Weighted Anderson clusters for a spin-1 Heisenberg strip with three sites, one square and one pendant spin per cell

Each cell n ∈ ℤ has spins aₙ, bₙ and cₙ of length 1 (ħ = 1), and

H = Σₙ [aₙ·bₙ + aₙ·bₙ₊₁ + bₙ·aₙ₊₁ + bₙ·cₙ].

Bound the ground-state energy per cell, e, by sharing each coupling among its copies in a finite cluster, equally and then optimally.

Gaps and percentage ranges come from the printed, rounded bounds, and the ranges are rounded outwards (lower ends down, upper ends up).

If the translates of K add up to H, then e is at least K's lowest level. All bounds are verified and rounded outwards. On the consecutive sites a₁, b₁, c₁, a₂, b₂ (written a₁…b₂), equal shares give

K = (1/2) (a₁·b₁ + a₂·b₂) + a₁·b₂ + b₁·a₂ + b₁·c₁.

The lowest sectors of K begin at −4.655 for total spin 0 (6 multiplets), −5.6294 for 1 (15), −4.417 for 2 (15) and −2.392 for 3 (10). So e ≥ −5.630.

The lowest multiplet has ⟨a₁·b₁⟩ = −0.95 and ⟨a₂·b₂⟩ = −1.17. To first order, moving part of a positive coupling to a copy with a higher mean raises the level. Optimizing and rounding gives

K = 0.75 a₁·b₁ + 0.25 a₂·b₂ + a₁·b₂ + b₁·a₂ + b₁·c₁.

The lowest sectors of K begin at −4.557 for total spin 0, −5.5953 for 1, −4.612 for 2 and −2.763 for 3. So e ≥ −5.596. This cluster's −5.593 in the table below uses the shares before rounding.

Matrix-product states of bond dimension χ give e ≤ −4.572 (χ = 2), −4.775 (χ = 4), −4.822 (χ = 8), −4.827 (χ = 16) and −4.828 (χ = 32 to 48). For 7 of the 10 clusters tried, picked by their results, the table has the lower bound with equal shares, that level's total spin, and the bound with optimized shares. A gap is the distance to −4.828 as a fraction of |e| ≈ 4.828.

cluster | spins | states | equal shares | total spin | gap | optimized | gap | time
a₁…b₂ | 5 | 243 | −5.630 | 1 | 17% | −5.593 | 16% | 0.04 s
a₁…c₂ | 6 | 729 | −5.384 | 2 | 12% | −5.384 | 12% | 0.02 s
a₁…a₃ | 7 | 2187 | −5.106 | 3 | 5.8% | −4.994 | 3.4% | 0.1 s
b₁…b₃ | 7 | 2187 | −5.507 | 1 | 14% | −5.377 | 11% | 0.1 s
c₁…c₃ | 7 | 2187 | −5.384 | degenerate | 12% | −5.384 | 12% | 0.03 s
a₁…b₃ | 8 | 6561 | −5.162 | 2 | 6.9% | −4.991 | 3.4% | 0.3 s
a₁…c₃ | 9 | 19683 | −5.063 | 3 | 4.9% | −4.978 | 3.1% | 0.9 s

So −4.978 ≤ e ≤ −4.828. The lower bound comes from the row a₁…c₃, whose shares are listed below. Optimized, a₁…a₃ already beats the −5.063 of nine spins with equal shares. The cluster c₁…c₃, which cuts a₁·b₂, b₁·a₂, b₁·c₁ on the left and a₃·b₄, b₃·a₄ on the right, leaves an optimized gap of 0.556, which is 3.3 times the 0.166 of a₁…a₃, which cuts a₀·b₁, b₀·a₁ on the left and a₃·b₃, a₂·b₃, a₃·b₄ on the right. On a₁…a₃ optimizing gains 0.112. With the rest kept equal, reweighting aₙ·bₙ alone recovers 1% of the unrounded gain; bₙ·aₙ₊₁ alone, 10%; bₙ·cₙ alone, 17% (separate gains need not add up).

On a₁…c₃, the rounded shares below, listed from left to right, prove e ≥ −4.978. At the optimum, some state of the lowest level gives all copies of a term one mean. The means are uncertified.

term | copies' means at equal shares | new shares | common mean at the optimum | trial state
aₙ·bₙ | −1.23, −1.05, −1.23 | 0.09, 0.82, 0.09 | −1.204 | −1.190
aₙ·bₙ₊₁ | −1.31, −1.30 | 0.81, 0.19 | −1.250 | −1.154
bₙ·aₙ₊₁ | −1.30, −1.31 | 0.19, 0.81 | −1.250 | −1.154
bₙ·cₙ | −1.34, −1.17, −1.34 | 0.09, 0.82, 0.09 | −1.273 | −1.330

The classical energy is −4, so fluctuations deepen it by 20.7 to 24.5%. Linear spin-wave theory gives −4.8001, above [−4.978, −4.828].

With coupling J on bₙ·cₙ, the cluster a₁…b₂ has these rounded best shares. The upper bounds use χ ≤ 16.

J | equal-share bound | shares of aₙ·bₙ | e ≥ | e ≤
0.25 | −4.736 | 0.75, 0.25 | −4.733 | −3.947
0.5 | −4.969 | 0.75, 0.25 | −4.957 | −4.209
1.5 | −6.401 | 1, 0 | −6.343 | −5.526
2 | −7.232 | 1, 0 | −7.146 | −6.278